A particle in a decomino with one partition

· A · ·
B C D E
F G H ·
· I J ·

A to J are unit squares. A wall of zero thickness stands between D and H. Bound the lowest eigenvalue λ of the continuum −∇² in the lettered region, with ψ = 0 on its walls. Which shared edges matter most to the lower bound?

Bounds are rounded outwards (lower ones down, upper ones up). Gaps, losses and percentages come from the printed bounds.

Enlarging the region lowers λ, so the enclosing 4×4 box gives λ ≥ π²(1/16 + 1/16) ≥ 1.233. Rounding it into a disc of the same area 10 also lowers it (Faber–Krahn), so λ ≥ 2.4048²π/10 ≥ 1.816. Along a wall-to-wall chord of length ℓ, the kinetic energy is at least π²/ℓ² per unit probability. Summed over the axis-parallel chords through a point, 1/ℓ² is 1/16 + 1/16 = 1/8 in C; 1/16 + 1/9 = 25/144 in G; 1/16 + 1/4 = 5/16 in B and I; 1/9 + 1/4 = 13/36 in F and H; 1/4 + 1/4 = 1/2 in J; 1/16 + 1 = 17/16 in A, D and E. So λ ≥ π²/8 ≥ 1.233.

The inscribed 2×2 rectangle BCFG gives λ ≤ π²/2 ≤ 4.935. A better trial state mixes the normalized ground states of four rectangles, each extended by zero: u₁ on BCFG (2×2, level 4.935), u₂ on GHIJ (2×2, level 4.935), u₃ on ACGI (1×4, level 10.49) and u₄ on FGH (3×1, level 10.97). Where they overlap, (∫uᵢuⱼ, ∫∇uᵢ·∇uⱼ) is (0.101, −0.500) for u₁u₂; (0.509, 1.58) for u₁u₃; (0.486, 1.74) for u₁u₄ and u₂u₄; (0.360, 1.12) for u₂u₃; (0.415, 0.712) for u₃u₄. These are rounded to the safe side, and ψ = 10u₁ + 10u₂ + u₃ + u₄ has ∫ψ² ≥ 259.85 and ∫|∇ψ|² ≤ 1033.484, so λ ≤ 3.978.

Hersch's method gives each shared edge its own number p, and adds p∫ψ² over that edge to the energy on one side and −p∫ψ² on the other, which changes nothing in total. Each square then separates into intervals with these Robin coefficients at their ends (∞ at walls), and λ is at least the lowest square's level. The table gives each interval's two coefficients and its ground state, with rounded constants and coordinates measured within the square, and adds up the exact levels, each rounded down.

square | x ends: ground state | y ends: ground state | level ≥
A | (∞, ∞): sin(πx) | (−2.6, ∞): sinh(2.57(1−y)) | 9.869 − 6.604 = 3.265
B | (∞, −0.7): sin(0.921x) | (−0.2, ∞): sin(1.43(1−y)) | 0.847 + 2.050 = 2.897
C | (0.7, 2.6): sin(1.49(1−x) + 0.52) | (−0.4, 2.6): sin(0.810(1−y) + 0.30) | 2.219 + 0.656 = 2.875
D | (−2.6, 2.6): exp(−2.6x) | (∞, ∞): sin(πy) | −6.760 + 9.869 = 3.109
E | (−2.6, ∞): sinh(2.57(1−x)) | (∞, ∞): sin(πy) | −6.604 + 9.869 = 3.265
F | (∞, −0.9): sin(0.542x) | (∞, 0.2): sin(1.69y) | 0.294 + 2.851 = 3.145
G | (0.9, 1.1): cos(1.30x − 0.60) | (1.1, 0.4): cos(1.12y − 0.78) | 1.701 + 1.253 = 2.954
H | (−1.1, ∞): sinh(0.553(1−x)) | (0.5, ∞): sin(1.84(1−y)) | −0.307 + 3.373 = 3.066
I | (∞, 0.4): sin(1.79x) | (∞, −1.1): sinh(0.553y) | 3.206 − 0.307 = 2.899
J | (−0.4, ∞): sin(1.26(1−x)) | (∞, −0.5): sin(1.17y) | 1.598 + 1.358 = 2.956

Hence λ ≥ 2.875, set by C. Subdividing tightens this. Each row below uses the optimal p on its grid for the lower bound, and Rayleigh–Ritz with piecewise biquadratic functions for the upper one. Graded parts grow as 1:3:5:… from both ends.

parts per side | numbers p | functions | lower | upper | gap/upper | time
1 | 11 | 23 | 2.962 | 3.548 | 17% | 7 ms
2 equal | 62 | 125 | 3.117 | 3.484 | 11% | 10 ms
4 equal | 284 | 569 | 3.252 | 3.445 | 5.6% | 40 ms
8 equal | 1208 | 2417 | 3.331 | 3.427 | 2.8% | 0.1 s
8 graded | 1208 | 2417 | 3.369 | 3.415 | 1.3% | 0.1 s
16 graded | 4976 | 9953 | 3.397 | 3.412 | 0.44% | 0.5 s

The certificate's 2.875 closes 66% of the gap between Faber–Krahn's 1.816 and the upper bound 3.412.

The undivided squares give 2.962 with optimal p. Here one edge at a time is held at p = 0, a plain Neumann cut, and the others are re-optimized.

edge | size of its best p | λ ≥ | loss
C–D | 2.63 | 2.464 | 0.498
G–H | 1.14 | 2.567 | 0.395
A–C | 2.66 | 2.608 | 0.354
F–G | 0.95 | 2.626 | 0.336
G–I | 1.07 | 2.645 | 0.317
B–C | 0.70 | 2.808 | 0.154
C–G | 0.36 | 2.852 | 0.110
H–J | 0.51 | 2.922 | 0.040
I–J | 0.39 | 2.940 | 0.022
B–F | 0.17 | 2.955 | 0.007
D–E | 2.66 | 2.960 | 0.002